Moment hierarchy for the spin-3/2 Heisenberg model on the J₁–J₂–J₃ square lattice, J = (1, 0.4, 0.6)

Spins 3/2 sit on the infinite J₁–J₂–J₃ square lattice. Its 2D cell has one site (A), and A(1,0) is A shifted by (1,0) cells. Each cell's six bonds form three symmetry classes:
class 1, J₁ = 1: A–A(1,0), A–A(0,1) (first neighbours, making a connected net)
class 2, J₂ = 0.4: A–A(1,1), A–A(1,−1) (second neighbours, making separate nets)
class 3, J₃ = 0.6: A–A(2,0), A–A(0,2) (third neighbours, making separate nets)
H = Σ J Sᵢ·Sⱼ counts each bond once, with ħ = 1. Bound the ground-state energy per site, e.

Bounds and proved ranges are rounded outwards (lower ends down, upper ends up). Gaps and percentages come from the printed numbers.

Let c₁, c₂, c₃ be the means of ⟨S·S⟩ over each class. Then e = 2c₁ + 0.8 c₂ + 1.2 c₃. Adding angular momenta shows 4c₃ ≥ −21/2 on a four-arm star (A, A(2,0), A(−2,0), A(0,2), A(0,−2)), 2c₁ + c₃ ≥ −21/4 on a triangle (A, A(1,0), A(−1,0)) and 4c₁ + 4c₂ + 2c₃ ≥ −9 on a 5-site simplex (A, A(1,0), A(−1,0), A(0,1), A(0,−1)). Multiplying by 0.05, 0.6 and 0.2 and summing gives e ≥ −5.4750.

Any state bounds e from above. These repeat a unit along the given cell vectors, perhaps with commuting or disjoint gates on top, so that interval arithmetic can evaluate them on the infinite lattice.
optimized unit | repeated by | e ≤
seven unentangled spins | (3,−4) (1,1) | −3.3448
seven spins with 42 commuting gates exp(−iθSᶻSᶻ), one a bond, in local axes | (3,−4) (1,1) | −3.6511
one 8-site and one 6-site cluster | (3,4) (2,−2) | −3.5091
one 8-site and one 6-site cluster joined by six 2-site gates | (3,4) (2,−2) | −3.5483

The matrix ⟨P†Q⟩ over any list of operators is positive semidefinite in every state. A ground state averaged over symmetries keeps its energy, so entries can be equated under translations and 8 point operations, and many vanish or coincide by spin symmetries and time reversal. Optimizing over the remaining entries, or moments, is a semidefinite program, whose dual certificate is verified in interval arithmetic. The list is centred on A, with 1 included, and reach is the sum of an operator's sites' distances from the centre, in bonds. For example, with A, A(1,0), A(1,1) as sites 0 to 2, the matrix's real part, summed over components, includes
P \ Q | S₀ | S₁ | S₂ | iS₀×S₁ | iS₀×S₂
S₀ | 15/4 | c₁ | c₂ | −c₁ | −c₂
S₁ | c₁ | 15/4 | c₁ | c₁ | 0
S₂ | c₂ | c₁ | 15/4 | 0 | c₂
iS₀×S₁ | −c₁ | c₁ | 0 | 225/16 − c₁ − ⟨(S₀·S₁)²⟩ | (15/4)c₁ − Re⟨(S₀·S₁)(S₀·S₂)⟩
iS₀×S₂ | −c₂ | 0 | c₂ | (15/4)c₁ − Re⟨(S₀·S₁)(S₀·S₂)⟩ | 225/16 − c₂ − ⟨(S₀·S₂)²⟩

rung | operators added (how many) | moments | e ≥ | relative gap to −3.6511 | uncertified c₁, c₂, c₃ | seconds
1 | Sᵢ to reach 1 (13) | 8 | −5.6719 | 55% | −1.17, 0.37, −3.02 | <0.1
2 | Sᵢ to reach 3 (85) | 48 | −5.6719 | 55% | −1.17, 0.37, −3.02 | <0.1
3 | Sᵢ·Sⱼ on bonds to reach 2 (42) | 118 | −5.6719 | 55% | −1.17, 0.37, −3.02 | 0.1
4 | Sᵢ×Sⱼ on bonds to reach 3 (114) | 445 | −4.0608 | 11% | −0.99, 0.22, −1.89 | 1
5 | rank-2 SᵢSⱼ on bonds to reach 2 (42) | 445 | −4.0608 | 11% | −0.99, 0.22, −1.89 | 0.9
6 | products of spins two steps apart to reach 2 (192) | 1313 | −4.0038 | 9.7% | −0.96, 0.21, −1.88 | 4
7 | Sᵢ to reach 5 (221); Sᵢ·Sⱼ on bonds to reach 6 (410); Sᵢ×Sⱼ on bonds to reach 4 (178); rank-2 SᵢSⱼ on bonds to reach 6 (410) | 5347 | −3.9825 | 9.1% | −0.96, 0.21, −1.86 | 140
Rank 2 is the symmetric traceless part of the tensor product, and pairs two steps apart get all three products. The levels of a four-arm star require 4c₃ ≥ −10.5, but rungs 1, 2 and 3 have −12.08, −12.08 and −12.08. Rung 4 has −7.56. Here and below, a list inherits the bound of any list that it contains, where that is higher than its own solve gave.

Starting from rung 6's −4.0038, each group of operators is either dropped or extended by one shell, and the extensions' gains were used to choose rung 7:
operators | e ≥ if dropped | next reach (how many) | moments | e ≥ if extended
Sᵢ | −5.0816 | 4 (145) | 1345 | −3.9891
Sᵢ·Sⱼ on bonds | −4.1697 | 3 (114) | 1581 | −4.0038
Sᵢ×Sⱼ on bonds | −4.1697 | 4 (178) | 1861 | −4.0030
rank-2 SᵢSⱼ on bonds | −4.0038 | 3 (114) | 1581 | −4.0038
products of spins two steps apart | −4.0608 | 3 (576) | 2778 | −4.0025
Dropping Sᵢ costs most, 1.0778 or 306% of that rung's gap. Of the extensions that were run, that of Sᵢ gains most, 0.0147 or 4.2% of that rung's gap.

Rung 7 raises the −5.4750 worked out above to −3.9825, with a separate certificate that isn't printed. So −3.9825 ≤ e ≤ −3.6511, which is 0.3063 to 0.6377 below the unentangled state's −3.3448. Minimizing and maximizing a mean under rung 6 and e ≤ −3.6511 bounds it too.
symmetry-averaged mean | rung 7, uncertified | best trial state | proved range
c₁ | −0.960 | −0.596 | −1.576 to −0.359 (valid, but the solve stopped short)
c₂ | 0.213 | 0.100 | −0.250 to 0.706
c₃ | −1.861 | −2.116 | −2.442 to −0.825
S·S on A–A(2,1) (2 steps) | 0.604 | not run | 0.193 to 0.890 (valid, but the solve stopped short)
S·S on A–A(2,2) (2 steps) | 1.232 | not run | −0.362 to 2.071 (valid, but the solve stopped short)
S·S on A–A(3,2) (3 steps) | −1.365 | not run | −1.852 to −0.104 (valid, but the solve stopped short)
S·S on A–A(4,1) (3 steps) | −0.203 | not run | not run
S·S on A–A(4,3) (4 steps) | 0.456 | not run | not run

At other values of J₃, rung 6 and a state with commuting gates, its repeating unit and angles chosen afresh for each row, give these bounds, beside the rung's uncertified means:
J₃ | e ≥ | e ≤ | relative gap | c₁ | c₂ | c₃ | S·S on A–A(2,1)
0 | −3.4270 | −3.1887 | 7.5% | −2.42 | 1.76 | 1.57 | −1.39
0.2 | −3.1062 | −2.7073 | 15% | −1.91 | 0.84 | 0.11 | 0.25
0.4 | −3.3557 | −3.0379 | 10% | −1.34 | 0.41 | −1.26 | 0.63
0.8 | −4.8159 | −4.5063 | 6.9% | −0.74 | 0.12 | −2.14 | 0.53
1 | −5.7019 | −5.3731 | 6.1% | −0.61 | 0.08 | −2.27 | 0.46
The row for J₃ = 1.4 is left out, as the solver stopped short there.